Frustrating spins 1 on a 9-site fragment of the face-centred cubic lattice

All 9 sites have spin s = 1. H = Σ J Sᵢ·Sⱼ over 18 bonds:
J = 1 on 1–4, 2–4, 3–4, 4–8, 5–9, 6–9, 7–9, 8–9
J = x on 1–2, 1–3, 2–6, 2–8, 3–7, 3–8, 5–6, 5–7, 6–8, 7–8
As x rises from 0, bound the first point x* at which the ground state's total spin changes.

Bounds are rounded outwards (lower ones down, upper ones up), and the intercepts and slopes of the states' lines are rounded up. Percentages come from the printed bounds.

Write H = A + xB. For x ≤ 0, Lieb–Mattis applies to the sublattices {1,2,3,5,6,7,8} and {4,9}, of spins 7×1 = 7 and 2×1 = 2, so S = 5. Let E be the lowest energy with S = 5, and F that of the other 9 sectors. Certified diagonalization (0.6 s) gives, at x = 0:
S | multiplets | energy ≥ | slope ⟨B⟩ ≤
1 | 603 | −8.698 | 2.450
2 | 750 | −9.032 | 3.812
3 | 672 | −9.345 | 5.463
4 | 468 | −9.642 | 7.404
5 | 258 | −9.926 | 9.632
6 | 111 | −6.216 | 9.731
7 | 36 | −2.114 | 9.703
8 | 8 | 2.697 | 9.794
The 2 sectors left out have energy ≥ −8.289.

Split B into solvable pieces, with S(…) summing spins:
  S₁·S(2,3) ≥ −1×(2 + 1) = −3; likewise S₅·S(6,7)
  0.5 S(2,6,8)² ≥ 0; likewise S(3,7,8)²
Subtract the squares' s(s+1) terms, 3×2 = 6. So B ≥ −2×3 − 6 = −12. By Weyl, F ≥ −9.642 − 12x while E's state at x = 0 gives E ≤ −9.925 + 9.632x, so x* ≥ 0.283/21.632 ≥ 0.0130.

E and F are concave, so they lie above their chords and below their states' lines ⟨A⟩ + x⟨B⟩. The spin holds while one of E's lines is under F's chords, and has changed once one of F's lines is under E's chords. A coarse scan first finds the spin changed at x = 0.5, so start there.
x = 0.5: E ≥ −5.225 with line −9.706 + 8.964x, and F ≥ −9.56 (S = 1) with line −6.629 − 5.859x.
  −9.925 + 9.632x minus F's chord is −0.283 at 0 and 4.451 at 0.5, so x* ≥ 0.5×0.283/4.734 ≥ 0.029.
  S = 4's line from x = 0, −9.641 + 7.404x, minus E's chord is 0.285 at 0 and −0.714 at 0.5, so x* ≤ 0.5×0.285/0.999 ≤ 0.15.
x = 0.1: E ≥ −8.966 with line −9.922 + 9.575x, and F ≥ −8.939 (S = 4) with line −9.596 + 6.577x.
  [0, 0.1] is safe: at worst, at 0.1, −8.964 < −8.939.
  −9.922 + 9.575x minus F's chord is −0.0255 at 0.1 and 4.4255 at 0.5, so x* ≥ 0.1 + 0.4×0.0255/4.451 ≥ 0.1022.
  −9.596 + 6.577x minus E's chord is 0.0277 at 0.1 and −1.0825 at 0.5, so x* ≤ 0.1 + 0.4×0.0277/1.1102 ≤ 0.1100.
x = 0.115: E ≥ −8.8216 with line −9.9213 + 9.5641x, and F ≥ −8.8415 (S = 4) with line −9.5804 + 6.4264x.
  −9.9213 + 9.5641x minus F's chord is −0.02589 at 0.1 and 0.0200715 at 0.115, so x* ≥ 0.1 + 0.015×0.02589/0.0459615 ≥ 0.1084.
  −9.5804 + 6.4264x minus E's chord is 0.02824 at 0.1 and −0.019764 at 0.115, so x* ≤ 0.1 + 0.015×0.02824/0.048004 ≤ 0.1089.
x = 0.1086: E ≥ −8.8828 with line −9.9218 + 9.5685x, and F ≥ −8.8828 (S = 4) with line −9.5876 + 6.4909x.
  −9.9218 + 9.5685x minus F's chord is −0.02595 at 0.1 and 0.0001391 at 0.1086, so x* ≥ 0.1 + 0.0086×0.02595/0.0260891 ≥ 0.1085.
  −9.5876 + 6.4909x minus E's chord is 0.00011174 at 0.1086 and −0.0195465 at 0.115, so x* ≤ 0.1086 + 0.0064×0.00011174/0.01965824 ≤ 0.1087.

So 0.1085 ≤ x* ≤ 0.1087. The width is 0.18% of the lower end, and Weyl's bound reached 12% of that end. To first order in x, S = 4 would cross at (−9.642 + 9.926)/(9.632 − 7.404) ≈ 0.127. Classical spins start to cant near 0.106. Further diagonalization finds a ground state with S = 4 at x = 0.109; S = 1 at x = 0.5; S = 0 at x = 1, 1.5, 2, 3, 5 and 10.